Exactly solvable pieces for the spin-1/2 Heisenberg model on a partly triangle-decorated trellis lattice, J = (1/3, −1, 2/3, 1)

Spins 1/2 sit on the infinite trellis lattice with an extra site joined to both ends of each bond of one kind. Its 2D cell has three sites (A1, A2, B), and A1(1,0) is A1 shifted by (1,0) cells. Each cell's seven bonds form four symmetry classes:
class 1, J₁ = 1/3: A1–A1(1,0), A2–A2(1,0) (original bonds, making chains)
class 2, J₂ = −1: A1–A2(0,−1), A1–A2(1,−1) (original bonds, making chains)
class 3, J₃ = 2/3: A1–A2 (original bonds, making dimers)
class 4, J₄ = 1: A1–B, A2–B (making three-site paths)
H = Σ J Sᵢ·Sⱼ counts each bond once, with ħ = 1. Bound the ground-state energy per site, e.

Decimal bounds are rounded outwards (lower ones down, upper ones up). Gaps and percentages come from the printed numbers.

Let cₖ be the mean of ⟨S·S⟩ over class k. The classes have 2/3, 2/3, 1/3 and 2/3 bonds per site, so e = (2/9)c₁ − (2/3)c₂ + (2/9)c₃ + (2/3)c₄. An operator inequality on a small piece, averaged over its symmetry copies, constrains c₁, c₂, c₃ and c₄ in any state. Minimizing e under such constraints gives a lower bound. A piece's sites are numbered as listed, and a sum of spins shares its letter with its quantum number.

Single bonds allow −3/4 ≤ c₁, c₂, c₃, c₄ ≤ 1/4, so e ≥ −1, with the optimum c = (−3/4, 1/4, −3/4, −3/4).

Stars.
(a) On the two-arm star {B, A1, A2}, K = S₂+S₃ and T = S₁+K give S₁·K = (1/2)T(T+1) − (1/2)K(K+1) − 3/8, with minimum −1 at (K, T) = (1, 1/2) (next 0 at (0, 1/2), then 1/2 at (1, 3/2)). Its two bonds of class 4 give 2c₄ ≥ −1, which the last optimum's −3/2 violates.
(b) On the three-arm star {A1, A2, B, A1(1,0)}, K = S₂+S₃+S₄ and T = S₁+K give S₁·K = (1/2)T(T+1) − (1/2)K(K+1) − 3/8, with minimum −5/4 at (K, T) = (3/2, 1) (next −3/4 at (1/2, 0), then 1/4 at (1/2, 1)). Its bonds 1–4 (class 1), 1–2 (class 3) and 1–3 (class 4) give c₁ + c₃ + c₄ ≥ −5/4, which the last optimum's −9/4 violates.
By c₂ ≤ 1/4, (a) and (b), e = (2/3)(−c₂) + (2/9)(2c₄) + (2/9)(c₁ + c₃ + c₄) ≥ −1/6 − 2/9 − 5/18 = −2/3, now at c = (−1/4, 1/4, −1/2, −1/2).

Simplices.
(c) On the triangle {A1, A2, B}, T = S₁+S₂+S₃ gives S₁·S₂ + S₁·S₃ + S₂·S₃ = (1/2)T(T+1) − 9/8, with minimum −3/4 at T = 1/2 (next 3/4 at 3/2). Its bonds 1–2 (class 3) and 1–3, 2–3 (class 4) give c₃ + 2c₄ ≥ −3/4, which the last optimum's −3/2 violates.
The new optimum also rests on a piece of an earlier kind.
(d) The three-arm star {A1, B, A1(1,0), A1(−1,0)} has the levels of (b). Its bonds 1–3, 1–4 (class 1) and 1–2 (class 4) give 2c₁ + c₄ ≥ −5/4, which the last optimum's −1 satisfies.
By c₂ ≤ 1/4, (a), (d) and (c), e = (2/3)(−c₂) + (1/18)(2c₄) + (1/9)(2c₁ + c₄) + (2/9)(c₃ + 2c₄) ≥ −1/6 − 1/18 − 5/36 − 1/6 = −19/36, now at c = (−3/8, 1/4, 1/4, −1/2).

Complete multipartite pieces gain nothing, as c = (−3/8, 1/4, 1/4, −1/2) still satisfies both inequalities kept for these pieces: 2c₁ + 2c₃ ≥ −2, from equal weights on the square {A1, A2(1,0), A2, A1(1,0)} (opposite corners first); and 2c₁ + 2c₂ ≥ −2, from equal weights on the square {A1, A2(0,−1), A1(−1,0), A2(1,−1)} (opposite corners first).

Pieces with weighted inner bonds.
(e) On the triangle {A1, A2(0,−1), A2(1,−1)}, K = S₂+S₃ and T = S₁+K give −2S₁·K + S₂·S₃ = −T(T+1) + (3/2)K(K+1), with minimum −3/4 at (K, T) = (0, 1/2) and (1, 3/2) (next 9/4 at (1, 1/2)). Its bonds 2–3 (class 1) and 1–2, 1–3 (class 2), counted with their weights, give c₁ − 4c₂ ≥ −3/4, which the last optimum's −11/8 violates.
By (a), (d), (c) and (e), e = (7/72)(2c₄) + (1/36)(2c₁ + c₄) + (2/9)(c₃ + 2c₄) + (1/6)(c₁ − 4c₂) ≥ −7/72 − 5/144 − 1/6 − 1/8 = −61/144, now at c = (−3/8, 3/32, 1/4, −1/2).

Trial states give upper bounds.
Point the spins in a plane, with A1 at 0°, A2 at 90°, B at 225°, and turn them by 90° and 135° per cell along the two axes. Then c₁ = (1/4)cos 90°, c₂ = (1/4)cos 45°, c₃ = (1/4)cos 90° and c₄ = (1/4)cos 135°, so e ≤ −0.2357.
Put B down and A1 and A2 up in every cell. Then 0 of 2, 0 of 2, 0 of 1 and 2 of 2 bonds are antiparallel, so c = (1/4, 1/4, 1/4, −1/4) and e ≤ −2/9 < −0.2222.
On each antiparallel bond, with i up and j down, now apply exp(−2iθ SˣᵢSʸⱼ), and write s = sin θ, u = cos θ. These gates commute, and a partner of spin S shortens a site's mean spin by u^(2S). Summing 2S over a site's partners gives m = 1 (A1, A2) and 2 (B). With g = uᵐ⁻¹, a gated bond's ⟨S·S⟩ is multiplied by gᵢgⱼ + s(gᵢ + gⱼ), and any other's by u^(2S) for each partner that its ends don't share:
  c₁ = (1/4)u²
  c₂ = (1/4)u²
  c₃ = 1/4
  c₄ = −(1/4)u − (1/4)s − (1/4)su
At s = 0.57, c ≈ (0.1688, 0.1688, 0.25, −0.4650) and e ≤ −0.3294.
Or isolate the bond {A1, A1(1,0)} and the bonds {A2, B} and {A2(0,1), B(0,1)}, repeated by (2,0) and (1,−1). Rotation-averaged ground states make all other bonds vanish. So e ≤ (−1/4 − 2 × 3/4)/6 = −7/24 < −0.2916.

Each row keeps the pieces above it, except in the last column. Gaps run from the exact fractions above to the −0.3294 of the gated state, relative to its magnitude.
pieces added | inequalities kept for these pieces (the strongest for each left side) | e ≥ | gap | e ≥ from these and single bonds
single bonds | 8 | −1.0000 | 204% | −1.0000
stars | 29 | −0.6667 | 102% | −0.6667
simplices | 2 | −0.5278 | 60% | −0.6112
complete multipartite pieces | 2 | −0.5278 | 60% | −0.8889
pieces with weighted inner bonds | 76 | −0.4237 | 29% | −0.6667
The last column also rests on:
  2c₁ + 2c₃ + 3c₄ ≥ −9/4, from weights 2 (1–2, 1–3, 1–4) and 1 (3–4) on the tailed triangle {A1, A1(1,0), A2, B}
  for simplices, e = (2/9)c₁ + (2/3)(−c₂) + (1/9)(−c₃) + (1/3)(c₃ + 2c₄) ≥ −1/6 − 1/6 − 1/36 − 1/4 = −11/18
  for complete multipartite pieces, e = (2/3)(−c₂) + (2/3)c₄ + (1/9)(2c₁ + 2c₃) ≥ −1/6 − 1/2 − 2/9 = −8/9
  for pieces with weighted inner bonds, e = (1/6)(−c₁) + (1/3)c₄ + (1/6)(c₁ − 4c₂) + (1/9)(2c₁ + 2c₃ + 3c₄) ≥ −1/24 − 1/4 − 1/8 − 1/4 = −2/3
Of the inequalities kept in all rows together, 101 aren't printed above, as no bound in the table needs them.

So −0.4237 ≤ e ≤ −0.3294. The gated state leaves slack 0.0700 in (a), 1.1226 in (d), 0.0700 in (c) and 0.2436 in (e). Multiplied by 7/72, 1/36, 2/9 and 1/6, that is 7%, 33%, 16% and 43% of the gap of 0.0943 (99% in all, owing to rounding). With e ≤ −0.3294, single bonds and the lettered inequalities force c₁ ≥ −0.596; c₂ ≥ −0.048; c₃ ≥ −0.679; −0.500 ≤ c₄ ≤ −0.035.

Varying J₄ alone also uses:
  2c₁ + c₃ ≥ −5/4, from equal weights on the three-arm star {A1, A2, A1(1,0), A1(−1,0)}
  4c₁ + 2c₃ + 3c₄ ≥ −11/4, from weights 2 (1–2, 1–3, 1–4, 1–5) and 1 (4–5) on the 5-site piece {A1, A1(1,0), A1(−1,0), A2, B}
The bound is then a broken line:
J₄ | optimal c | e ≥
0 to 7/12 | (−1/4, 1/8, −3/4, 0) | −11/36
7/12 to 31/48 | (−1/3, 5/48, −7/12, −1/12) | −59/216 − (1/18)J₄
31/48 to 17/24 | (−5/12, 1/12, 1/12, −5/12) | −7/54 − (5/18)J₄
17/24 to 2 | (−3/8, 3/32, 1/4, −1/2) | −13/144 − (1/3)J₄